The best shape of cluster for the extended Hubbard model on the zigzag ladder at n = 1

Spin-½ electrons move on an infinite one-dimensional lattice. The bonds are of two types:
  α (first neighbours): j–(j+1), with t = 1, V = 0.5
  β (second neighbours): j–(j+2), with t = 0.5, V = 0.25
Each site has four bonds.

  H = Σ_bonds [−t T_ij + V q_i q_j] + Σ_sites (U/2) q_i²,

with T_ij = Σ_σ (c†_iσ c_jσ + h.c.) and q_i = n_i − 1. Here U = 4. There is n = 1 electron per site, and e is the ground-state energy per site.

Which of these clusters of four sites gives the highest lower bound on e?
  (a) 0 1 3 5
  (b) 0 2 3 5
  (c) 0 1 3 4
  (d) 0 1 2 4
  (e) 0 1 2 3

Bounds are rounded outwards (lower ones down, upper ones up). Gaps come from the printed numbers.

Averaging a ground state over the lattice's symmetries keeps its energy and gives equivalent terms equal means. So if a cluster operator h has the same total coefficient, for each type of term, as one cell of H − μ Σ q_i, then e = ⟨h⟩, which is at least the lowest level λ of h over all sectors of particle number and Sᶻ. Each bound has its own best μ, and a cluster's means refer to a mixture of the lowest states of h with the right density. A cell has one α bond and one β bond, so with the sites numbered as listed, equal weights are:
cluster | bonds | shape | weight of a bond (α, β) | of a site
(a) | α 12, β 23 34 | path | 1, 1/2 | 1/4
(b) | α 23, β 12 34 | path | 1, 1/2 | 1/4
(c) | α 12 34, β 23 | path | 1/2, 1 | 1/4
(d) | α 12 23, β 13 34 | triangle, one dangling site | 1/2, 1/2 | 1/4
(e) | α 12 23 34, β 13 24 | two triangles | 1/3, 1/2 | 1/4

Upper bounds come from trial states. Uncorrelated sites, filled at random so as to minimize just the on-site terms, have energy 0. A Hartree–Fock state in a doubled cell (local spins up to 0.36, hardly any net spin) gives e ≤ −0.5228. Matrix-product states of bond dimension 16, 40 and 100 give e ≤ −0.6253, −0.6271 and −0.6273. A gap is the distance from a lower bound to −0.6273, relative to the energy 0.6273 gained over the uncorrelated sites.

Each bound is at its best μ. N lists the particle numbers in one optimal mixture, with uncertified probabilities.
cluster | equal weights | optimized weights | gap | N | seconds
(a) | −2.0291 | −1.5819 | 152% | 2 (0.02), 3 (0.14), 4 (0.68), 5 (0.14), 6 (0.02) | 0.1
(b) | −1.8494 | −1.5731 | 151% | 4 | <0.1
(c) | −1.5866 | −1.5731 | 151% | 4 | <0.1
(d) | −1.2082 | −0.8790 | 40% | 3 (0.087), 4 (0.826), 5 (0.087) | 0.1
(e) | −0.8825 | −0.7478 | 19% | 4 | <0.1

Cluster (e) is best either way. Here a cluster with more bonds always gives the better optimized bound. Reweighting helps (a) most, by 0.4472.

The weights of (a), at μ = 0, round to
  h = −T_12 − 0.5 T_23 + 0.55 q_1² + 1.47 q_2² − 0.02 q_3² + 0.5 q_1 q_2 + 0.25 q_2 q_3.
With 0, 1, 2, … electrons the lowest levels are about 2.75, −0.12, −1.585, −1.585, −1.585, −1.585, −1.585, −0.12, 2.75. The proved minimum gives e ≥ −1.5849. A separate certificate, not shown, has less rounded coefficients, and its own minimum over all particle numbers gives −1.5819.

The weights of (d), at μ = 1.11, round to
  h = −0.49 T_12 − 0.51 T_23 − 0.48 T_13 − 0.02 T_34 + 0.22 q_1² + 0.95 q_2² + 0.75 q_3² + 0.08 q_4² + 0.06 q_1 q_2 + 0.44 q_2 q_3 − 0.17 q_1 q_3 + 0.42 q_3 q_4 − 0.34 q_1 − 0.43 q_2 − 0.35 q_3 + 0.01 q_4.
The levels are about 3.86, 1.29, −0.59, −0.879, −0.883, −0.882, −0.66, 0.07, 1.64. The proved minimum gives e ≥ −0.8826. A separate certificate with less rounded coefficients gives −0.8790.

For (e), at μ = 0.7, h is the sum over rows of the coefficient times the average of the operators.
operators | equal share | mean at equal shares (uncertified) | optimized coefficient, rounded
T_ij on α bonds, total −1:
  T_12, T_34 | 2/3 | 1.52 | −0.5
  T_23 | 1/3 | 0.86 | −0.5
q_i², total 2:
  q_1², q_4² | 1/2 | 0.25 | 0.2
  q_2², q_3² | 1/2 | 0.31 | 1.8
q_i q_j on α bonds, total 0.5:
  q_1 q_2, q_3 q_4 | 2/3 | −0.20 | 0.27
  q_2 q_3 | 1/3 | −0.08 | 0.23
q_i, total −0.7:
  q_1, q_4 | 1/2 | 0.08 | 0.06
  q_2, q_3 | 1/2 | −0.08 | −0.76
The terms that leave no choice add −0.5(T_13 + T_24)/2 + 0.25(q_1 q_3 + q_2 q_4)/2.
The levels are about 3.45, 1.06, −0.65, −0.741, −0.748, −0.62, −0.28, 0.54, 2.05. The proved minimum gives e ≥ −0.7479. A separate certificate with less rounded coefficients gives −0.7478. Equal weights let ⟨T_12⟩ exceed ⟨T_23⟩ by 0.66, and the optimum brings both to about 1.17.

The gap 0.1205 of (e) splits among the terms of H by the difference of their uncertified means:
term | coefficient per site | mean in the bound | in the best trial state | part of the gap
T_ij on α bonds | −1 | 1.1693 | 1.0104 | 0.159
T_ij on β bonds | −0.5 | 0.1030 | 0.0250 | 0.039
q_i² | 2 | 0.2703 | 0.2231 | −0.094
q_i q_j on α bonds | 0.5 | −0.1198 | −0.0964 | 0.012
q_i q_j on β bonds | 0.25 | −0.0307 | −0.0094 | 0.005

Two shapes can share H, each adding its own λ. Pairing (e) with (a), (b), (c) or (d) gains nothing at this precision.

Result: −0.7478 ≤ e ≤ −0.6273, a gap of 19%. The lower bound comes from the separate certificate for cluster (e). The best mean-field energy found, −0.5228, is too high by 0.1045 to 0.2250.

With U and V tripled, the optimized bounds become (a) −0.8618, (b) −0.8431, (c) −0.8431, (d) −0.3763 and (e) −0.2883, so the lead is unchanged.